Partition function of an Ising spin glass on an antiprism over a 5-gon

Spins σ = ±1 on sites a to j have H = −ΣJσσ′ over 20 bonds.
J = 1: ab, ai, bd, ce, ef, fg, gh, gi, hj, ij
J = −1: ac, aj, bc, bj, cd, de, df, eg, fh, hi
Bound ln Z at kT = 2.

Bounds are rounded outwards (lower ones down, upper ones up), and the gaps between them come from the printed numbers.

As a trial state, keep only the tree ab, aj, bc, cd, de, df, eg, fh, gi. Correlations multiply along it, with t = tanh(1/2) = 0.4621, so the other bonds' J⟨σσ⟩ are: ac via b, t²; ai via bcdeg, t⁶; bd via c, t²; bj via a, t²; ce via d, t²; ef via d, t²; fg via de, −t³; gh via edf, t⁴; hi via fdeg, −t⁵; hj via fdcba, −t⁶; ij via gedcba, −t⁷. Gibbs–Bogoliubov adds (5t² − t³ + t⁴ − t⁵ − t⁷)/T to 10 ln 2 + 9 ln cosh(1/2), so ln Z ≥ 8.507. Retuning the tree's correlations gives 8.992, with bc moving most, to −0.86.

If a random tree contains each bond with probability ρ, then H is the mean of tree models with couplings J/ρ, and convexity bounds ln Z from above. With the three trees
ac, ai, bd, bj, cd, de, ef, eg, hi
ab, ai, bc, cd, de, ef, fh, gi, hj
aj, bd, ce, df, eg, fg, gh, hi, ij
equally likely, ln Z ≤ 10 ln 2 + (13/3) ln cosh(3/2) + (14/3) ln cosh(3/4) ≤ 11.844. Over all 30,250 spanning trees, ρ is the effective resistance: 47/110 on ab, aj, bc, cd, de, ef, fg, gh, hi, ij; 26/55 on ac, ai, bd, bj, ce, df, eg, fh, gi, hj. That gives 11.625.

Any n sites can hold Σρ ≤ n − 1, and within that limit the best ρ evens out |J|/ρ. The densest part is the whole graph, with Σ|J| = 20 for nine tree bonds. So ln Z ≤ 10 ln 2 + 9 ln cosh(10/9) ≤ 11.620, whatever the signs.

Splitting Z by the relative signs of some spins merges them into one, which feels the sum of their fields. Each line bounds one branch's ln Z with its own best ρ, after any constant ΣJσσ′/T among the merged spins.
f = g: field −d + i; 1/2 + 9 ln 2 + 8 ln cosh(15/16) ≤ 9.8346
f = −g: field −d + 2e − 2h − i; −1/2 + 9 ln 2 + 8 ln cosh(19/16) ≤ 10.4047
f = g = h: field −d + j; 1/2 + 8 ln 2 + 7 ln cosh(13/14) ≤ 8.709
f = g = −h: field −d + 2i − j; 1/2 + 8 ln 2 + 6 ln cosh(13/12) + ln cosh(1) ≤ 9.471
f = −g = h: field −d + 2e − 2i + j; −3/2 + 8 ln 2 + 7 ln cosh(17/14) ≤ 8.285
f = −g = −h: field −d + 2e − j; 1/2 + 8 ln 2 + 6 ln cosh(13/12) + ln cosh(1) ≤ 9.471
f = g = h = b: field a − c; 1/2 + 7 ln 2 + 6 ln cosh(3/4) ≤ 6.902
f = g = h = −b: field −a + c − 2d + 2j; 1/2 + 7 ln 2 + 4 ln cosh(9/8) + 2 ln cosh(1) ≤ 8.348
f = g = −h = b: field a − c + 2i − 2j; 1/2 + 7 ln 2 + 3 ln cosh(4/3) + ln cosh(1) + 2 ln cosh(3/4) ≤ 8.425
f = g = −h = −b: field −a + c − 2d + 2i; 1/2 + 7 ln 2 + 4 ln cosh(9/8) + 2 ln cosh(1) ≤ 8.348
f = −g = h = b: field a − c + 2e − 2i; −3/2 + 7 ln 2 + 4 ln cosh(9/8) + 2 ln cosh(1) ≤ 6.348
f = −g = h = −b: field −a + c − 2d + 2e − 2i + 2j; −3/2 + 7 ln 2 + 6 ln cosh(17/12) ≤ 8.037
f = −g = −h = b: field a − c + 2e − 2j; 1/2 + 7 ln 2 + 4 ln cosh(9/8) + 2 ln cosh(1) ≤ 8.348
f = −g = −h = −b: field −a + c − 2d + 2e; 1/2 + 7 ln 2 + 3 ln cosh(4/3) + ln cosh(1) + 2 ln cosh(3/4) ≤ 8.425
The table sums Z over these branches and those of further splits, giving each its own retuned tree for the lower bound. The spins are picked greedily for the upper bound, in an untimed search. Gaps are relative to ln Z − 10 ln 2, which by enumeration is 2.483.
spins merged | ln Z ≥ | ln Z ≤ | gap | time
fg | 9.099 | 10.853 | 71% | 0.09 s
fgh | 9.185 | 10.491 | 53% | 0.2 s
fghb | 9.286 | 10.183 | 36% | 0.2 s
fghbi | 9.331 | 9.750 | 17% | 0.5 s
fghbia | 9.372 | 9.585 | 8.6% | 0.6 s
fghbiac | 9.391 | 9.469 | 3.1% | 1 s

Of ten rings of 3 bonds, aij, efg, fgh, ghi and hij are frustrated; of ten rings of 4 bonds, abji and degf are frustrated. Enumeration gives the levels −12 (×16), −8 (×68), −4 (×224), 0 (×408), … and ln Z = 9.414. Bethe's choice ρ = 1 gives 9.334, which the bounds already show to be too low. At other temperatures, without branching, ln Z is bounded as follows.
T | tree ≥ | exact | reweighted ≤
8 | 7.01 | 7.09 | 7.28
4 | 7.32 | 7.57 | 8.26
1 | 14.31 | 14.85 | 20.80
1/2 | 26.10 | 26.77 | 40.70